The best order of 7 unequal line charges in a linear harmonic trap

7 classical particles move on the x axis: 1 of kind A (charge q = 1, trap energy 0.5x²), 3 of kind B (charge q = 3, trap energy 1.5x²), 2 of kind C (charge q = 6, trap energy 3x²) and 1 of kind D (charge q = 9, trap energy 4.5x²). A pair at distance r adds −qq′ ln r. Find the order in the ground state, and enclose its energy E₀.

Bounds, including the cost of other orders, are rounded outwards (lower ones down, upper ones up), and the closest rival's energy down and its slack up. Percentages come from the printed bounds.

Clusters first. Write each trap energy as kx²/2. The k total 31, so Lagrange's identity bounds the trap energy below by Σ_pairs kk′r²/62, and each pair can be minimized alone.
pair | number | energy | best r | minimum
AB | 3 | (3/62)r² − 3 ln r | 5.568 | −3.6510
AC | 2 | (3/31)r² − 6 ln r | 5.568 | −7.3020
AD | 1 | (9/62)r² − 9 ln r | 5.568 | −10.9529
BB | 3 | (9/62)r² − 9 ln r | 5.568 | −10.9529
BC | 6 | (9/31)r² − 18 ln r | 5.568 | −21.9059
BD | 3 | (27/62)r² − 27 ln r | 5.568 | −32.8588
CC | 1 | (18/31)r² − 36 ln r | 5.568 | −43.8118
CD | 2 | (27/31)r² − 54 ln r | 5.568 | −65.7177
So E₀ ≥ −474.63. The sum of a triple's three such pair energies has the minimum (certified as below) ABB −16.960 (×3), ACB −31.185 (×6), ADB −45.602 (×3), ACC −55.641 (×1), ADC −80.761 (×2), BBB −29.740 (×1), BCB −50.428 (×6), BDB −71.674 (×3), BCC −80.325 (×3), BDC −111.775 (×6), CDC −159.908 (×1). Each pair lies in 5 triples, and dividing the total by 5 gives E₀ ≥ −442.17. The 35 clusters of 4, divided by 10, give −417.86. The 21 clusters of 5, divided by 10, give −399.78.

In a fixed order each pair energy is convex in x′ − x, so it lies above its tangent at trial positions, a constant force qq′/r. The particles then decouple. With G the net force on one from the others, minimizing kx²/2 − Gx gives E ≥ E_trial − Σ (kx − G)²/(2k) for that whole order. Take ABCDCBB at −6.63, −5.31, −3.22, −0.38, 2.4, 4.34, 5.96. For each later particle, a row gives the distance, the pair energy and the force on that particle.
A₁ | 1.32, −0.8329, 2.2727 | 3.41, −7.36027, 1.7595 | 6.25, −16.49323, 1.44 | 9.03, −13.20331, 0.6645 | 10.97, −7.18549, 0.2735 | 12.59, −7.59871, 0.2383
B₂ | 2.09, −13.26895, 8.6124 | 4.93, −43.07415, 5.4767 | 7.71, −36.76533, 2.3346 | 9.65, −20.40262, 0.9326 | 11.27, −21.7993, 0.7986
C₃ | 2.84, −56.36542, 19.0141 | 5.62, −62.14794, 6.4057 | 7.56, −36.41168, 2.381 | 9.18, −39.90649, 1.9608
D₄ | 2.78, −55.21235, 19.4245 | 4.72, −41.89884, 5.7203 | 6.34, −49.86573, 4.2587
C₅ | 1.94, −11.92838, 9.2784 | 3.56, −22.85569, 5.0562
B₆ | 1.62, −4.34184, 5.5556
particle | G | kx | slack
A₁ | −6.6485 | −6.63 | 0.00017
B₂ | −15.8822 | −15.93 | 0.00038
C₃ | −19.3897 | −19.32 | 0.00040
D₄ | −3.4727 | −3.42 | 0.00015
C₅ | 14.4947 | 14.4 | 0.00075
B₆ | 13.0302 | 13.02 | 1.7×10⁻⁵
B₇ | 17.8682 | 17.88 | 2.3×10⁻⁵
The rows' pair energies sum to −52.67391 − 135.31035 − 194.83153 − 146.97692 − 34.78407 − 4.34184, and the trap adds 194.84340. The minimum for ABCDCBB is therefore in [−374.0772, −374.0752].

trial for ABCDCBB | lower | upper | gap/(Σ_pairs qq′)
equal spacing 2.1 from −6.7, matched to the equilibrium | −404 | −361 | 11%
equilibrium rounded to 0.1 | −374.20 | −374.03 | 0.044%
equilibrium rounded to 0.01 | −374.0772 | −374.0752 | 0.00051%
equilibrium rounded to 0.001 | −374.0757073 | −374.0757035 | 9.7×10⁻⁷%
Here Σ_pairs qq′ = 390. Measured from the final upper bound, the cluster bounds leave 26%, 17%, 11% and 6.6%.

The closest rival, ABCCDBB, taken at −6.65, −5.33, −3.26, −0.89, 1.88, 4.28, 5.93, has the unbalanced forces −0.002, 0.032, −0.016, 0.01, −0.036, 0.035, −0.033, so it can't go below its energy less its slack, −373.847 − 0.001 = −373.848. Certifying all 210 orders (up to reflection) at their equilibria, in interval arithmetic, took 0.4 s. The table has the lowest 14 and the highest two.
rank | order | spacings | E, at least
1 | ABCDCBB | 1.33, 2.08, 2.84, 2.79, 1.94, 1.62 | −374.0757062
2 | ABCCDBB | 1.32, 2.07, 2.37, 2.77, 2.40, 1.65 | −373.848
3 | ABBCDCB | 1.30, 1.51, 1.88, 2.77, 2.89, 2.22 | −373.840
4 | BACDCBB | 1.17, 1.56, 2.84, 2.79, 1.94, 1.62 | −373.816
5 | ABBDCCB | 1.31, 1.53, 2.34, 2.77, 2.41, 2.20 | −373.815
6 | ABCDBCB | 1.33, 2.08, 2.83, 2.23, 1.88, 2.19 | −373.695
7 | BBCDACB | 1.62, 1.94, 2.78, 1.83, 1.49, 2.20 | −373.616
8 | ABCBDCB | 1.32, 2.06, 1.84, 2.22, 2.88, 2.22 | −373.597
9 | BACCDBB | 1.16, 1.54, 2.37, 2.77, 2.40, 1.64 | −373.584
10 | BABCDCB | 1.11, 1.02, 1.87, 2.77, 2.89, 2.22 | −373.527
11 | BABDCCB | 1.13, 1.04, 2.33, 2.76, 2.41, 2.20 | −373.510
12 | BBCADCB | 1.61, 1.92, 1.42, 1.79, 2.88, 2.22 | −373.488
13 | BBADCCB | 1.61, 1.03, 1.84, 2.76, 2.41, 2.20 | −373.484
14 | BBACDCB | 1.59, 0.99, 1.41, 2.76, 2.89, 2.22 | −373.468
209 | CCBBABD | 2.55, 1.74, 1.22, 0.85, 0.87, 2.30 | −367.45
210 | CCBABBD | 2.55, 1.73, 0.84, 0.84, 1.26, 2.32 | −367.43
The first equilibrium's energy is at most −374.0757061. So −374.0757062 ≤ E₀ ≤ −374.0757061, and the ground state is ABCDCBB. Any inequivalent order costs at least 0.22 more, about 0.056% of Σ_pairs qq′.